Barta's bound for the XXZ model on a polyhedron of 12 quadrilaterals and 1 hexagon

For 16 spins 1/2, H = Σ (SᵢˣSⱼˣ + SᵢʸSⱼʸ + 2 SᵢᶻSⱼᶻ) over 27 bonds: the path 1–2–…–16, 1–4, 1–10, 2–11, 3–12, 5–12, 5–16, 6–9, 7–16, 8–15, 10–15, 11–14, 13–16. Bound the lowest energy E with total Sᶻ = 0, and the step from E to the lowest energy with Sᶻ = 1.

Bounds are rounded outwards (lower ones down, upper ones up) unless marked “about”, and the stars' minima are rounded down. Errors and the step's range come from the printed bounds.

Rotating the sublattice {1,3,5,7,9,11,13,15} by π about z (Marshall) makes every exchange element −1/2, so E ≥ min Hψ/ψ for any ψ > 0 on the 12,870 configurations with 8 spins down. If a counts antiparallel bonds, ψ = 1 has Hψ/ψ = 13.5 − 1.5a. As a is at most 27 and averages 27×2×8×8/(16×15) = 72/5, −27 ≤ E ≤ −8.100.

Take ψ = tᵃ with t = 1.43. Exchanging an antiparallel bond's spins adds −½t^(the change in a) to the diagonal energy. The worst configuration at each a:
a | configurations | down spins of the worst | Hψ/ψ
27 | 2 | {1,3,5,7,9,11,13,15} | −13.5 − ½(9t⁻⁴ + 12t⁻⁵ + 6t⁻⁶) ≥ −15.931
23 | 22 | {1,3,5,7,8,11,13,15} | −9.5 − ½(t⁴ + 1 + t⁻² + 4t⁻³ + 7t⁻⁴ + 6t⁻⁵ + 3t⁻⁶) ≥ −14.534
22 | 24 | {1,3,5,7,9,11,13,14} | −8.5 − ½(t⁵ + t⁻¹ + 3t⁻² + 5t⁻³ + 8t⁻⁴ + 3t⁻⁵ + t⁻⁶) ≥ −14.694
21 | 80 | {1,3,5,7,9,12,13,15} | −7.5 − ½(t⁶ + 2 + 2t⁻² + 6t⁻³ + 7t⁻⁴ + 2t⁻⁵ + t⁻⁶) ≥ −15.354
20 | 162 | {2,4,5,6,8,10,13,14} | −6.5 − ½(2t² + 2t + 2 + 2t⁻¹ + 4t⁻² + 2t⁻³ + 4t⁻⁴ + 2t⁻⁵) ≥ −13.640
19 | 352 | {1,3,5,6,7,11,14,15} | −5.5 − ½(2t⁴ + 1 + 2t⁻¹ + 6t⁻² + 4t⁻³ + 4t⁻⁴) ≥ −13.511
18 | 616 | {1,3,5,6,9,11,13,14} | −4.5 − ½(t⁵ + t⁴ + t² + t + 1 + t⁻¹ + t⁻² + 4t⁻³ + 6t⁻⁴ + t⁻⁵) ≥ −13.898
17 | 1104 | {1,3,5,6,9,10,11,13} | −3.5 − ½(t⁶ + 2t⁴ + 1 + 2t⁻¹ + 3t⁻² + 2t⁻³ + 4t⁻⁴ + 2t⁻⁵) ≥ −14.878
16 | 1668 | {1,3,7,8,9,11,12,13} | −2.5 − ½(t⁶ + t⁵ + 2t + 4 + 2t⁻¹ + 3t⁻² + 2t⁻³ + t⁻⁴) ≥ −15.090
15 | 2068 | {2,4,6,8,10,11,14,15} | −1.5 − ½(2t⁶ + t⁴ + 2 + 4t⁻¹ + 4t⁻² + 2t⁻⁴) ≥ −15.758
14 | 2156 | {3,4,5,6,8,10,11,12} | −0.5 − ½(t⁶ + t⁵ + t³ + 2t² + t + 2 + 2t⁻¹ + 2t⁻² + t⁻³ + t⁻⁴) ≥ −14.467
13 | 1888 | {3,4,5,8,9,12,13,15} | 0.5 − ½(t⁶ + 3t⁴ + 2t + 4 + 2t⁻¹ + t⁻²) ≥ −14.422
12 | 1306 | {2,3,7,8,9,11,12,13} | 1.5 − ½(t⁶ + t⁵ + 2t⁴ + t² + 4t + 3) ≥ −15.330
11 | 782 | {1,2,6,8,10,11,14,15} | 2.5 − ½(2t⁶ + 3t⁴ + 2t + 1 + 2t⁻² + t⁻⁴) ≥ −14.863
10 | 408 | {1,4,5,6,9,10,11,12} | 3.5 − ½(2t⁶ + 2t⁴ + 2t³ + 2t² + 2t) ≥ −15.632
9 | 160 | {1,2,7,8,10,11,14,15} | 4.5 − ½(t⁶ + 4t⁴ + t³ + 2t² + t) ≥ −12.361
8 | 46 | {1,2,3,4,6,7,8,9} | 5.5 − ½(4t⁵ + 4t³) ≥ −12.308
7 | 22 | {1,2,8,9,10,11,14,15} | 6.5 − ½(2t⁶ + 5t⁴) ≥ −12.506
6 | 4 | {1…5,10,11,12} | 7.5 − ½(2t⁵ + 2t⁴ + 2t³) ≥ −5.586
So E ≥ −15.931. Raising t worsens the row a = 15, and lowering it a = 27. Numerically, those values of a hold 0.12% and 72% of the true state's weight.

For comparison, a star of d bonds with Sᶻ = m has its lowest level at −Δ/4 − ½√((d+1)²/4 + (Δ² − 1)m²) if |m| ≤ (d − 1)/2, where Δ = 2 is the zz coupling. Its polarized states, at Δd/4, lie higher. H is the sum of the stars of 3 and 4 bonds around {1,3,5,7,9,11,13,15}, with the minima −0.5 − ½√(2² + 3×1²) and −0.5 − ½√(2.5² + 3×1.5²), so E ≥ −5×1.823 − 3×2.303 = −16.024.

The eigenvector certifies −14.93578 ≤ E ≤ −14.93577. Barta's and Rayleigh's bounds, each optimized, with parameters counted after symmetry and errors relative to that upper end:
  tᵃ (1 parameter): −15.902 (6.5%) and −14.549 (2.6%)
  a factor per bond (9 parameters, 0.1 s): −15.734 (5.3%) and −14.582 (2.4%)
  + pairs at distance 2 (21 parameters, 0.2 s): −15.269 (2.2%) and −14.668 (1.8%)
  + all pairs (32 parameters, 0.3 s): −15.138 (1.4%) and −14.754 (1.2%)
Rayleigh's best t is about 1.742, and at its unrounded value Barta's bound is about −44.5.

With 7 spins down, such functions give [−13.267, −12.422]. So by them alone the step lies between −13.267 + 14.754 = 1.487 and −12.422 + 15.138 = 2.716. That sector's eigenvector certifies [−12.55578, −12.55577], and the two eigenvectors narrow the difference to [2.37999, 2.38001].